A particle in an octomino with one partition

A B · · · ·
C D E F G H

A to H are unit squares. A wall of zero thickness stands between A and B. Bound the lowest eigenvalue λ of the continuum −∇² in the lettered region, with ψ = 0 on its walls. Where is the coarse lower bound's slack?

Bounds are rounded outwards (lower ones down, upper ones up). Gaps come from the printed bounds.

Enlarging the region lowers λ, so the enclosing 6×2 box gives λ ≥ π²(1/36 + 1/4) ≥ 2.741. Rounding it into a disc of the same area 8 also lowers it (Faber–Krahn), so λ ≥ 2.4048²π/8 ≥ 2.271. Along a wall-to-wall chord of length ℓ, the kinetic energy is at least π²/ℓ² per unit probability. Summed over the axis-parallel chords through a point, 1/ℓ² is 1/36 + 1/4 = 5/18 in C and D; 1/36 + 1 = 37/36 in E, F, G and H; 1/4 + 1 = 5/4 in A and B. So λ ≥ 5π²/18 ≥ 2.741.

The inscribed 6×1 rectangle CDEFGH gives λ ≤ 37π²/36 ≤ 10.15. A better trial state mixes the normalized ground states of three rectangles, each extended by zero: u₁ on CDEFGH (6×1, level 10.15), u₂ on AC (1×2, level 12.34) and u₃ on BD (1×2, level 12.34). Where they overlap, (∫uᵢuⱼ, ∫∇uᵢ·∇uⱼ) is (0.0802, 0.220) for u₁u₂; (0.219, 0.601) for u₁u₃. These are rounded to the safe side, and ψ = 10u₁ + 2u₂ + 5u₃ has ∫ψ² ≥ 154.108 and ∫|∇ψ|² ≤ 1441.76, so λ ≤ 9.356.

Hersch's method gives each shared edge its own number p, and adds p∫ψ² over that edge to the energy on one side and −p∫ψ² on the other, which changes nothing in total. Each square then separates into intervals with these Robin coefficients at their ends (∞ at walls), and λ is at least the lowest square's level. The table gives each interval's two coefficients and its ground state, with rounded constants and coordinates measured within the square, and adds up the exact levels, each rounded down.

square | x ends: ground state | y ends: ground state | level ≥
A | (∞, ∞): sin(πx) | (−1.9, ∞): sinh(1.80(1−y)) | 9.86 − 3.24 = 6.62
B | (∞, ∞): sin(πx) | (−1.9, ∞): sinh(1.80(1−y)) | 9.86 − 3.24 = 6.62
C | (∞, −0.4): sin(1.26x) | (∞, 1.9): sin(2.27y) | 1.59 + 5.14 = 6.73
D | (0.4, 1.7): cos(1.25x − 0.31) | (∞, 1.9): sin(2.27y) | 1.55 + 5.14 = 6.69
E | (−1.7, 1.7): exp(−1.7x) | (∞, ∞): sin(πy) | −2.89 + 9.86 = 6.97
F | (−1.7, 1.8): sinh(1.70(1−x) + 1.8) | (∞, ∞): sin(πy) | −2.88 + 9.86 = 6.98
G | (−1.8, 1.9): sinh(1.80(1−x) + 1.8) | (∞, ∞): sin(πy) | −3.24 + 9.86 = 6.62
H | (−1.9, ∞): sinh(1.80(1−x)) | (∞, ∞): sin(πy) | −3.24 + 9.86 = 6.62

Hence λ ≥ 6.62, set by A, B, G and H. Subdividing tightens this. Each row below uses the optimal p on its grid for the lower bound, and Rayleigh–Ritz with piecewise biquadratic functions for the upper one. Graded parts grow as 1:3:5:… from both ends.

parts per side | numbers p | functions | lower | upper | gap/upper | time
1 | 7 | 15 | 6.71 | 7.98 | 16% | 6 ms
2 equal | 46 | 93 | 6.83 | 7.76 | 12% | 10 ms
4 equal | 220 | 441 | 7.12 | 7.63 | 6.7% | 30 ms
8 equal | 952 | 1905 | 7.31 | 7.58 | 3.6% | 80 ms
8 graded | 952 | 1905 | 7.42 | 7.54 | 1.6% | 80 ms
16 graded | 3952 | 7905 | 7.494 | 7.530 | 0.48% | 0.4 s

The certificate's 6.62 closes 81% of the gap between the chords' 2.741 and the upper bound 7.530.

With undivided squares, the best p makes all 8 levels equal, and their Lagrange multipliers act as probabilities. On the best trial state the 8 inequalities have a total slack of 7.530 − 6.71 ≈ 0.82. The shares, uncertified, are:

square | multiplier | trial probability | slack
D | 51.5% | 55.0% | 50.7%
C | 24.8% | 22.9% | 26.6%
B | 11.9% | 10.6% | 9.4%
E | 5.9% | 7.2% | 4.2%
A | 5.7% | 3.9% | 9.1%
the other three together | 0.2% | 0.4% | <0.1%